Temple and Schur bounds for Mn₅ as a 5-site fragment of the triangular lattice

Sites 1, 2, 3 are Mn³⁺ (s = 2); sites 4, 5 are Mn⁴⁺ (s = 3/2). H = Σ J Sᵢ·Sⱼ over 5 bonds (model values, cm⁻¹):
J = 50 on 3–4
J = 40 on 1–4, 2–5
J = 10 on 4–5
J = −4 on 1–3
Bound E(S), the lowest energy of total spin S, and find the ground state's spin.

Bounds are rounded outwards (lower ones down, upper ones up), and the squared elements w and the terms of Schur's sum are rounded up. Errors and differences come from the printed numbers.

With S(…) summing spins, H is H₀ = −4 S₁·S₃ + 40 S(1,3)·S₄ + 40 S₂·S₅ plus V = 10 S₃·S₄ + 10 S₄·S₅. If S(1,3), S(1,3,4) and S(2,5) have spins a, b and c, H₀ has Kambe's levels ε = −22 a(a+1) + 20 b(b+1) + 20 c(c+1) − 246. Piece by piece,
  10 S₄·S(3,5) ≥ −10×(3/2)×(7/2 + 1) = −67.5
So V ≥ −67.5.

By Weyl, a sector's nth level is at least its nth ε − 67.5; ρ is this bound for n = 2. Its first Kambe state has ⟨H⟩ = η ≥ E, where each bond of V adds J × projection factors × the dot product of the groups it joins. V's squared elements w to other states follow from 6j symbols, and only nonzero ones are listed. Temple gives E ≥ η − Σw/(ρ − η) if η < ρ. The Schur complement gives E ≥ L if L < ρ and Σ w/(ε − 67.5 − L) ≤ η − L.

S = 2, 50 multiplets: (a, b, c) = (4, 5/2, 1/2) at ε = −496, (4, 5/2, 3/2) at −436, (3, 3/2, 1/2) at −420, (3, 3/2, 3/2) at −360, …
  η = −496 + 10×(1/2)×(−15/2) + 10×(−3/7)×(−1)×(−7/4) = −541, and ρ = −503.5.
  To (4, 5/2, 3/2) at −436: w = 10²×9/7 < 128.6
  To (3, 5/2, 1/2) at −320: w = 10²×135/112 < 120.6
  To (4, 7/2, 3/2) at −296: w = 10²×45/14 < 321.5
  Temple: E ≥ −541 − 570.7/37.5 ≥ −556.22.
  Schur: L = −546.51 works, as 128.6/43.01 + 120.6/159.01 + 321.5/183.01 ≤ 2.991 + 0.759 + 1.757 = 5.507 ≤ 5.51.

S = 3, 52 multiplets: (a, b, c) = (4, 5/2, 1/2) at ε = −496, (4, 5/2, 3/2) at −436, (3, 3/2, 3/2) at −360, (4, 7/2, 1/2) at −356, …
  η = −496 + 10×(1/2)×(−15/2) + 10×(−3/7)×(−1)×(5/4) = −3697/7, between −528.143 and −528.142, and ρ = −503.5.
  To (4, 5/2, 3/2) at −436: w = 10²×90/49 < 183.7
  To (4, 7/2, 1/2) at −356: w = 10²×45/49 < 91.84
  To (3, 5/2, 1/2) at −320: w = 10²×135/112 < 120.6
  To (4, 7/2, 3/2) at −296: w = 10²×135/98 < 137.8
  Temple: E ≥ −528.143 − 533.94/24.642 ≥ −549.82.
  Schur: L = −536.19 works, as 183.7/32.69 + 91.84/112.69 + 120.6/148.69 + 137.8/172.69 ≤ 5.62 + 0.815 + 0.812 + 0.798 = 8.045 ≤ 8.047.

Diagonalization certifies −544.8439 ≤ E(2) ≤ −544.8438. Errors from that upper end, relative to η − E ≈ −541 + 544.8438 = 3.8438, with Schur and Ritz keeping the lowest Kambe states exactly:
  Weyl: ≥ −563.5 (485%)
  Temple: ≥ −556.22 (296%)
  1 state: ≥ −546.51 (43%), ≤ −541 (100%)
  2 states: ≥ −545.39 (14%), ≤ −542.78 (54%)
  3 states: ≥ −545.39 (14%), ≤ −542.78 (54%)
  5 states: ≥ −545.39 (14%), ≤ −542.79 (53%)
  9 states: ≥ −544.8519 (0.21%), ≤ −544.798 (1.2%)
  16 states: ≥ −544.8471 (0.086%), ≤ −544.826 (0.46%)
Second-order perturbation theory, −541 − 128.6/60 − 120.6/176 − 321.5/200 ≈ −545.44, is too low by 16% of η − E.

For other spins Weyl gives E(1) ≥ −503.5 from (4, 5/2, 3/2), E(4) ≥ −503.5 from (4, 5/2, 3/2), E(0) ≥ −427.5 from (3, 3/2, 3/2), and no less for the rest. So S = 2 is lowest, by between −536.19 + 544.8438 = 8.6538 and −528.142 + 544.8439 = 16.7019 cm⁻¹.